Temple's bound for an excited level of LiHe₂H₃⁹⁺ as a piece of the triangular lattice

Nuclei 1–6, of charges 1, 2, 1, 1, 2, 3, are fixed in the xy plane at (0,0), (1,1), (2,2), (4,2), (6,2) and (8,2), with x in units of 0.3 and y in units of 0.3√3. An electron in ℝ³, at distances r₁, …, r₆ from them, has H = −½Δ − 1/r₁ − 2/r₂ − 1/r₃ − 1/r₄ − 2/r₅ − 3/r₆ in atomic units. We enclose the lowest level E that transforms like z under Cs, about the centroid, from a trial function's mean ⟨H⟩ and variance σ².

Bounds are rounded outwards (lower ones down, upper ones up), and gaps come from the printed numbers. Each basis's ⟨H⟩ and Eckart's numerator are rounded up, and ρ and Eckart's denominator down.

The point group is Cs, and no two sites are equivalent. The distances, which the sums use unrounded, are
site | to 1 | to 2 | to 3 | to 4 | to 5 | to 6 | others' charge/distance, summed
1 | 0 | 0.6 | 1.2 | 1.59 | 2.08 | 2.62 | 6.91
2 | 0.6 | 0 | 0.6 | 1.04 | 1.59 | 2.16 | 6.94
3 | 1.2 | 0.6 | 0 | 0.6 | 1.2 | 1.8 | 9.17
4 | 1.59 | 1.04 | 0.6 | 0 | 0.6 | 1.2 | 10.1
5 | 2.08 | 1.59 | 1.2 | 0.6 | 0 | 0.6 | 9.24
6 | 2.62 | 2.16 | 1.8 | 1.2 | 0.6 | 0 | 6.03

All trial functions below have E's symmetry. If ρ is at most the next level of that symmetry, then ⟨(H−E)(H−ρ)⟩ ≥ 0, so E ≥ ⟨H⟩ − σ²/(ρ − ⟨H⟩) once ⟨H⟩ < ρ. Birman–Schwinger with N Sturmian shells on each of the 6 sites and a bounded tail certifies these floors under the first three such levels:
N | lowest | second | third | time
2 | −7.95 | −7.20 | −6.40 | 30 ms
4 | −6.16 | −5.10 | −4.07 | 30 ms
6 | −5.97 | −4.82 | −3.86 | 60 ms
8 | −5.95 | −4.78 | −3.85 | 0.2 s
11 | −5.934 | −4.759 | −3.837 | 2.3 s
So take ρ = −4.76.

Now give each site Gaussians with exponents 0.06×2.5ʲ, j = 0–16 for p, 0–7 for d and 2–5 for f, and keep their combinations of that symmetry; the interval integrals take 15 s. Temple uses the Ritz vector, and Lehmann's bound is Temple's maximized over the basis, which grows in j or in angular momentum, whichever gives the smaller σ². The split is the percentage of σ² within 0.05 of a site, from 0.05 to 0.5, and beyond 0.5 (uncertified).
basis | size | ⟨H⟩ | σ² ≤ | split | Temple | Lehmann | its gap/(−E)
p, j≤4 | 30 | −5.903 | 0.502 | 1/72/27 | −6.35 | −6.23 | 5.5%
p, j≤6 | 42 | −5.9196 | 0.113 | 5/53/42 | −6.018 | −6.009 | 1.5%
pd, j≤6 | 126 | −5.9305 | 0.0382 | 15/77/8 | −5.964 | −5.953 | 0.38%
pd, j≤8 | 150 | −5.93068 | 0.00698 | 24/38/38 | −5.9367 | −5.9359 | 0.088%
pdf, j≤8 | 222 | −5.93088 | 0.00320 | 62/29/9 | −5.9337 | −5.9332 | 0.039%
pdf, j≤11 | 240 | −5.930884 | 0.000628 | 7/45/48 | −5.93143 | −5.93133 | 0.0075%
pdf, j≤16 | 270 | −5.930884 | 0.000598 | 2/47/51 | −5.93140 | −5.93130 | 0.0070%
In the last row Temple's bound is 0.000598/1.17 ≈ 0.00051 under ⟨H⟩, and beats the Sturmian floor −5.934.

Raising the top exponent from 15 to 92 divides σ² by 5.5 and lifts Temple's bound by 0.027, while the unrounded ⟨H⟩ moves by 0.0001.

Leaving out some of the 270 functions moves the two unrounded bounds as follows:
left out | ⟨H⟩ rises by | Lehmann falls by
j>8 | 1.9×10⁻⁶ | 0.0019
exponents up to 0.15 | 5.8×10⁻⁶ | 5.7×10⁻⁵
d | 0.0013 | 0.017
f | 0.00020 | 0.0026
those on {1} | 5.7×10⁻⁶ | 0.00017
those on {2} | 0.00025 | 0.0013
those on {3} | 5.3×10⁻⁵ | 0.0016
those on {4} | 0.00022 | 0.0086
those on {5} | 0.0020 | 0.021
those on {6} | 0.0026 | 0.0063

The second level's floor from N = 2, −7.20, is under E itself and can't serve as ρ. With ρ = −5.1 from N = 4, Temple's last gap would be 0.00072 in place of 0.00051. Lehmann's method with two levels under ρ = −3.84 gives E ≥ −5.93112. Its floor for the second level of this symmetry, with the second Ritz value, puts that level in [−4.75370, −4.75336], which is [1.17718, 1.17776] above E. By Eckart's inequality, at most (⟨H⟩ − E)/(ρ − E) ≤ 0.00024/1.17 ≤ 0.00021 of the last Ritz vector's squared norm lies outside the true state. Altogether −5.93112 ≤ E ≤ −5.930884.